Relaxation rate of a kinetically constrained spin chain

In equilibrium the sites of an infinite chain independently hold 0 or 1, with probabilities 1/4 and 3/4. Site i is redrawn at rate 1 in the surroundings 0·00, 0·11, 1·00, 1·11 and at rate 2 in the surroundings 0·01 (the dot is site i), and is frozen otherwise. Bound the generator's gap Δ.

All bounds are rounded outwards (lower ones down, upper ones up). The percentage width comes from the printed bounds, as does the percentage after “at least”, which is rounded down.

Minus the generator is H = Σhᵢ, where hᵢ = g(1 − average over site i), and the rate g depends on the context, which is written with a dot for that site. A site with 11 on its right is always mobile, so that string can spread to free any site, and only constants are invariant.

On 2 free sites (in parentheses) between fixed ones, the nonzero blocks of H are
0(00,01,10,11)00 (and 1 more with this spectrum): [[6,−3,−3,0], [−1,1,0,0], [−1,0,4,−3], [0,0,−1,1]]/4, characteristic polynomial x(x − 1)(4x² − 8x + 1), eigenvalues 0, (2 − √3)/2, 1, (2 + √3)/2
0(00,01,10)01 (and 1 more with this spectrum): [[9,−6,−3], [−2,2,0], [−1,0,1]]/4, characteristic polynomial x(8x² − 24x + 7), eigenvalues 0, (6 − √22)/4, (6 + √22)/4
0(00,10)10: [[3,−3], [−1,1]]/2, eigenvalues 0, 2
0(00,01,10,11)11: [[9,−3,−6,0], [−1,4,0,−3], [−2,0,5,−3], [0,−1,−1,2]]/4, characteristic polynomial x(x − 1)(4x² − 16x + 13), eigenvalues 0, 1, (4 − √3)/2, (4 + √3)/2
0(01,11)10 (and 1 more with this spectrum): [[3,−3], [−1,1]]/4, eigenvalues 0, 1
1(00,01,10,11)11: [[3,−3,0,0], [−1,4,0,−3], [0,0,3,−3], [0,−1,−1,2]]/4, eigenvalues 0, 1/2, 1, 3/2

On 3 free sites, the slowest blocks of H are
0(000,001,010,011,100,101,110,111)00: [[9,−3,−3,0,−3,0,0,0], [−1,7,0,0,0,−6,0,0], [−1,0,4,−3,0,0,0,0], [0,0,−1,4,0,0,0,−3], [−1,0,0,0,7,−3,−3,0], [0,−2,0,0,−1,3,0,0], [0,0,0,0,−1,0,4,−3], [0,0,0,−1,0,0,−1,2]]/4, characteristic polynomial x(x − 1)(2x − 3)(x − 2)(4x² − 8x + 1)(4x² − 14x + 7), eigenvalues 0, (2 − √3)/2, (7 − √21)/4, 1, 3/2, …
1(000,001,010,100,101,110)01: [[12,−6,−3,−3,0,0], [−2,2,0,0,0,0], [−1,0,1,0,0,0], [−1,0,0,10,−6,−3], [0,0,0,−2,2,0], [0,0,0,−1,0,1]]/4, characteristic polynomial x(8x² − 24x + 7)(8x³ − 32x² + 13x − 1), eigenvalues 0, 0.102, (6 − √22)/4, 0.346, (6 + √22)/4, …

Upper bounds. A test function Σₓe^(ikx)uₓ gives Δ ≤ f/S, its Dirichlet form over its variance, per site. Below, [w] is 1 where the string w occurs and 0 elsewhere. For u = [110] at k = π/2, f sums probability × rate × |change|² over one direction of each move that contributes: 01(1→0)00 9/1024 × 1/4 × 1; 11(1→0)00 27/1024 × 1/4 × 2; 11(1→0)11 243/1024 × 1/4 × 1. S is the Fourier sum of the covariances at all distances, and both come from unrounded values. The best few distinct bounds from each length of string, with k the best multiple of π/2 or π/3 for each u:
u | mean | covariance at distance 0, 1, … | k | S | f | Δ ≤
[0] | 1/4 | 3/16 | 0 | 3/16 | 69/512 | 23/32
[10] | 3/16 | 39/256, −9/256 | π | 57/256 | 69/512 | 23/38
[11] | 9/16 | 63/256, 27/256 | 0 | 117/256 | 45/128 | 10/13
[010] | 3/64 | 183/4096, −9/4096, 27/4096 | π | 255/4096 | 87/2048 | 58/85
[110] | 9/64 | 495/4096, −81/4096, −81/4096 | π/2 | 657/4096 | 153/2048 | 34/73
[1110] | 27/256 | 0.0943, −729/65536, −729/65536, −729/65536 | 2π/3 | 6183/65536 | 2133/32768 | 158/229
[11010] | 27/1024 | 0.0257, −0.000695, −0.000695, −0.000695, … | π/3 | 14553/524288 | 783/32768 | 464/539
[010010] | 9/4096 | 0.00219, −4.83×10⁻⁶, −4.83×10⁻⁶, 0.0000982, … | 0 | 0.00239 | 0.00259 | 1.09
Optimizing u on 2, 3, 7, 9 sites (2, 4, 64, 256 parameters, 0.3 s) gives Δ ≤ 0.602, 0.379, 0.295, 0.291 at k = π, 0, 0, 0.

Lower bounds. Let εₘ be the least nonzero level of m consecutive terms with the worst fixed boundary. Terms more than 2 apart commute, so their products are ≥ 0, and ‖h‖ ≤ 2. Squaring the block and adding its translates, as Knabe did, then gives Δ ≥ (mεₘ − 2² × 2)/(m − 2), which no length below makes positive. More flexibly, a semidefinite program makes Σᵢⱼhᵢhⱼ/(m − |i − j|) − γΣhᵢ/m + Y⊗1 − 1⊗Y ≥ 0 on the block, where Y acts on the excited states of m − 1 terms, within each class of strings that they connect. Over all translates Y cancels and only distant products are missing, so H² ≥ γH and Δ ≥ γ.
m | largest matrix | εₘ ≥ | that boundary | unknowns in Y | γ | seconds
3 | 8 | 0.1017 | 1…01 | 33 | fails (≈ −0.26) | 0.03
4 | 16 | 0.1017 | 1…10 | 162 | 0.0854 | 0.08
5 | 32 | 0.1147 | 1…10 | 712 | 0.217 | 0.3
6 | 64 | 0.1148 | 1…10 | 2976 | 0.267 | 7
7 | 128 | 0.1148 | 1…10 | – | not run | 0.05
8 | 256 | 0.1148 | 1…10 | – | not run | 0.2

What mattered at m = 5. Each version of that inequality is limited by a worst block state (uncertified), whose products at distance 0, 1, … add up to about the best γ, in units of its energy. With Y = 0 it has 8, 40, 20, 32, ≈0% of its energy on successive terms, whereas Y forces equal shares.
version | % of its energy in the leading contexts | products by distance | γ
Y = 0 | 1·00: 59, 0·01: 32, 0·11: 8, 0·00: 1 | 1.324, −0.378, −1.441, 0.035, ≈0 | none
no products beyond distance 2 | 0·00: 42, 1·00: 35, 0·01: 13, 1·11: 6, the rest: 4 | 1.126, −0.515, −0.624 | none
full | 1·00: 53, 1·11: 18, 0·01: 10, 0·00: 10, the rest: 9 | 1.099, −0.315, −0.647, 0.050, 0.031 | 0.217

So 0.267 ≤ Δ ≤ 0.291, a width of 8.2% of the upper bound. The level ε₈ ≤ 0.1149, with ≈0, ≈0, <1, 5, 47, 37, 11, ≈0% of its energy on successive terms, lies at least 56% below Δ: the ends put it inside the bulk gap.